A donor in a parabolic wire and a transverse magnetic field

The confinement has ω_x = 1 and ω_z = 1, and B = 2 lies along z. In effective atomic units and without spin, H = ½(p + A)² + ½x² + ½z² − 1/r, with A = (0, 2x, 0). Enclose E, the second level with even parity under (x, y) → (−x, −y) and even parity under z → −z, in the 3D continuum.

Bounds, including intermediate ones, are rounded outwards (lower ones down, upper ones up). Gaps and percentages come from the printed numbers.

Expanded, H = H₀ − 1/r with H₀ = ½p² + 2.5x² + ½z² + 2x p_y. Its normal modes have Ω⁴ − 5Ω² = 0, or Ω = 0 and 2.236; Ω = 1 along z. So its spectrum in the sector starts at E₀ ≈ 1.618.

Giving 0.095p² to the attraction puts its level n = 2 at −0.125/0.19. Then H₀ − 0.095p² has Ω⁴ − 4.05Ω² = 0, or Ω = 0 and 2.0125; Ω = 0.9 along z, so it's at least 1.4562. Together, E ≥ 0.7983.

To prove E ≥ ε, show that H − ε has at most one negative eigenvalue. For a share t of the kinetic energy, write H − ε = [t(p² + λ²)/2 − 1/r] + W. The bracket is diagonal in the Sturmians, which are Coulomb functions with the common exponent λ and ⟨1/r⟩ = 1. Its entries are tλn − 1, with n = radial nodes + ℓ + 1, so only the first few are negative. If W ≥ 0, then W ≥ WP(PWP)⁻¹PW for any projector P (Aronszajn), and with P on a few Sturmians that leaves a finite matrix. For one function φ, with w = ⟨s, Wφ⟩ on each Sturmian s, the determinant changes sign, so that one negative eigenvalue is lifted, if ⟨φ, Wφ⟩ + Σw²/(tλn − 1) < 0. Sturmians left out of a table have w = 0.

Take t = 0.16, λ = 2.5 and ε = 0.98. Then H₀ − 0.08p² has Ω⁴ − 4.2Ω² = 0, or Ω = 0 and 2.0494; Ω = 0.91652 along z, so it's at least 1.4829. That is at least ε + tλ²/2 = 1.48, so W ≥ 0. For the single Sturmian φ with nℓ, m = 2s, 0,
  Wφ = [4.2/r − 4.105 + 2.5x² + ½z² + 2x p_y]φ.
The table has each operator's element between s and φ at λ = 1. By scaling, w is their sum with the weights −4.105/2.5 = −1.642, 2.5/2.5³ = 0.16, 0.5/2.5³ = 0.032 and 2/2.5 = 0.8, plus 4.2 for s = φ.
s (nℓ, m) | overlap | x² | z² | x p_y | w | tλn − 1 | w²/(tλn − 1)
1s, 0 | −√2/2 | −3√2/2 | −3√2/2 | 0 | 0.7538 | −0.6 | −0.9470
2s, 0 | 2 | 7 | 7 | 0 | 2.260 | −0.2 | −25.54
3s, 0 | −√6/2 | −4√6 | −4√6 | 0 | 0.1298 | 0.2 | 0.08424
3d, 2 | 0 | −15√2/4 | 0 | −√2/2 | −1.414 | 0.2 | 9.997
3d, 0 | 0 | 5√3/2 | −5√3 | 0 | 0.4157 | 0.2 | 0.8640
3d, −2 | 0 | −15√2/4 | 0 | √2/2 | −0.2828 | 0.2 | 0.3999
4s, 0 | 0 | 9√2/2 | 9√2/2 | 0 | 1.222 | 0.6 | 2.489
4d, 2 | 0 | 3√3 | 0 | √3/2 | 1.524 | 0.6 | 3.871
4d, 0 | 0 | −3√2 | 6√2 | 0 | −0.4073 | 0.6 | 0.2765
4d, −2 | 0 | 3√3 | 0 | −√3/2 | 0.1386 | 0.6 | 0.03202
5s, 0 | 0 | −√10/2 | −√10/2 | 0 | −0.3036 | 1 | 0.09217
5d, 2 | 0 | −√42/4 | 0 | 0 | −0.2592 | 1 | 0.06718
5d, 0 | 0 | √7/2 | −√7 | 0 | 0.1270 | 1 | 0.016
5d, −2 | 0 | −√42/4 | 0 | 0 | −0.2592 | 1 | 0.06718
The last column and ⟨φ, Wφ⟩ = 2.260 add up to −6.0 < 0. That lifts one of the two negative eigenvalues, so E ≥ 0.98.

Now P takes all Sturmians with n ≤ N. The upper bound is Rayleigh–Ritz's in the same shells, with its own λ, and both are checked in interval arithmetic.
N | functions | λ | t | lower | upper | gap/binding | seconds, given λ
2 | 2 | 2 | 0.18 | 1.10 | 4.8 | 9.4 | 0.01
3 | 6 | 1.7 | 0.2 | 1.158 | 2.01 | 2.2 | 0.01
5 | 19 | 1.7 | 0.187 | 1.188 | 1.48 | 0.74 | 0.02
7 | 44 | 1.7 | 0.182 | 1.200 | 1.307 | 0.27 | 0.03
10 | 110 | 1.7 | 0.18 | 1.205 | 1.249 | 0.11 | 0.05
14 | 280 | 1.5 | 0.2 | 1.2164 | 1.2256 | 0.023 | 0.3
17 | 489 | 1.5 | 0.2 | 1.2198 | 1.2226 | 0.0071 | 1
With E₀ ≈ 1.61803, the binding energy obeys 0.3954 ≤ E₀ − E ≤ 0.3983, and relative gaps use its lower end. The earlier lower bounds fall short of the best upper one by 107% (shared kinetic energy) and 61% (one-function projection).

Keeping only the lowest angular momenta, at N = 14 and the same λ, with t searched afresh:
max ℓ | its weight in ψ at N = 17 (uncertified) | lower | upper
0 | 0.2255 | none found | 3.772
2 | 0.6735 | 0.97 | 1.54
4 | 0.0708 | 1.173 | 1.35
6 | 0.0212 | 1.206 | 1.275
8 | 0.0063 | 1.2155 | 1.244

The best Ritz function's moments (uncertified) are ⟨1/r⟩ ≈ 0.556, ⟨x²⟩ ≈ 0.424, ⟨y²⟩ ≈ 3.90, ⟨z²⟩ ≈ 0.467 and ⟨L_z⟩ ≈ −0.246.

Other levels, bounded the same way:
sector | level | lower | upper | level − E ≥ | ≤
even m, odd in z | 1 | 1.87132 | 1.87184 | 0.64872 | 0.65204
odd m, even in z | 1 | 0.9900 | 0.9923 | −0.2326 | −0.2275
odd m, odd in z | 1 | 2.1465 | 2.1518 | 0.9239 | 0.9320
even m, even in z | 1 | 0.31580 | 0.31586 | −0.90680 | −0.90394

Varying a factor on the confining frequencies:
factor | E₀ | binding at least | at most
0.3 | 1.161 | 0.514 | 0.532
0.7 | 1.409 | 0.4493 | 0.4558
1 | 1.618 | 0.3954 | 0.3983